Ising star of six spins with a mode that stretches one bond

With Pauli matrices X, Y, Z, and no cut-off on the quanta, whose energy is the unit,
H = h + a†a + gV(a + a†), g = 0.8,
h = 0.25(X₁ + X₂ + X₃ + X₄ + X₅ + X₆) + 0.5(Z₁Z₂ + Z₁Z₃ + Z₁Z₄ + Z₁Z₅ + Z₁Z₆),
V = Z₁Z₄.
Enclose the lowest energy E.

Bounds are rounded outwards (lower ones down, upper ones up). Gaps come from the printed numbers.

h has the lowest level −2.815. With |A|² = A†A, dropping |a + gV|² leaves h − 0.64V² ≥ −3.455, where
V² = 1.
The bound ignores the commutators
C = [h, V] = −0.5i(Y₁Z₄ + Z₁Y₄),
D = [V, C] = −X₁ − X₄,
C†C = 0.5 + 0.5X₁X₄.

Eigenstates have ⟨[H, Va]⟩ = ⟨(C − V)a − gV²⟩ = 0. Adding cg times this and its adjoint turns the square into |a + g(1 − c)V − gcC|², and leaves h − g²[(1 + c²)V² − c(1 − c)D + c²C†C]. Its lowest level, a lower bound on E for any c, is at least −3.445 at c = 0.03, −3.440 at 0.05, −3.434 at 0.1, −3.435 at 0.15 and −3.444 at 0.2 (near the best of eleven values tried, 30 ms in all). For c = 0.1 the operator is
h − 0.6464V² + 0.0576D − 0.0064C†C = −0.6496 + 0.1924(X₁ + X₄) + 0.25(X₂ + X₃ + X₅ + X₆) + 0.5(Z₁Z₂ + Z₁Z₃ + Z₁Z₄ + Z₁Z₅ + Z₁Z₆) − 0.0032X₁X₄.

The adiabatic bound works with the coordinate q = (a + a†)/2 instead. The zero-point energy of an oscillator of frequency κ gives a†a ≥ (1 − κ²)q² − (1 − κ)/2, and what is left can be minimized at each q. The lowest level of h + 1.6qV is concave in q, so it lies above its chords, and its slope is at most 1.6 in size. At q = −1, −0.8, …, 1 it is at least −3.378, −3.072, −2.78, −2.55, −2.571, −2.815, −3.11, −3.417, −3.73, −4.044, −4.361. With κ = 0.3 the worst piece is −2.776 − 1.585q + 0.91q² − 0.35, at q ≈ 0.871, so E ≥ −3.817. A finer and wider grid gives −3.816 at κ = 0.3, and a coherent state at q = 0.8 gives E ≤ −3.403.

Ritz gives −3.226 with 1 quantum, −3.360 with 2, −3.4082 with 4 and −3.4099994 with 8. From below, E ≥ x if every 64×64 pivot Fₙ = h + n − x − (n + 1)g²VFₙ₊₁⁻¹V is positive, where a completed square shows Fₙ ≥ n/2 for large n. With that and Ritz at 16 quanta, E is in [−3.4099996, −3.4099995] (0.1 s). Relative to the shift from h's level (≈ 0.595) the gaps are 7.6% (square), 4.0% (commutator) and 68% (adiabatic).

uncertified means | h | D | C†C
lowest level at c = 0 | −2.81 | 0.60 | 0.56
at c = 0.1 | −2.81 | 0.48 | 0.54
Ritz state, with ⟨a†a⟩ ≈ 0.61 | −2.79 | 0.27 | 0.53

As g varies, with the lower bounds on the left:
g | square | commutator (c) | adiabatic (κ) | E | coherent state
0.2 | −2.855 | −2.853 (0.15) | −3.007 (0.82) | [−2.850, −2.849] | −2.846
0.4 | −2.975 | −2.969 (0.15) | −3.232 (0.6) | [−2.958, −2.957] | −2.949
0.6 | −3.175 | −3.162 (0.15) | −3.497 (0.45) | [−3.143, −3.142] | −3.134
0.8 | −3.455 | −3.434 (0.1) | −3.816 (0.3) | [−3.410, −3.409] | −3.403
1.2 | −4.255 | −4.217 (0.1) | −4.651 (0.15) | [−4.195, −4.194] | −4.192
1.6 | −5.375 | −5.328 (0.05) | −5.783 (0.1) | [−5.308, −5.307] | −5.305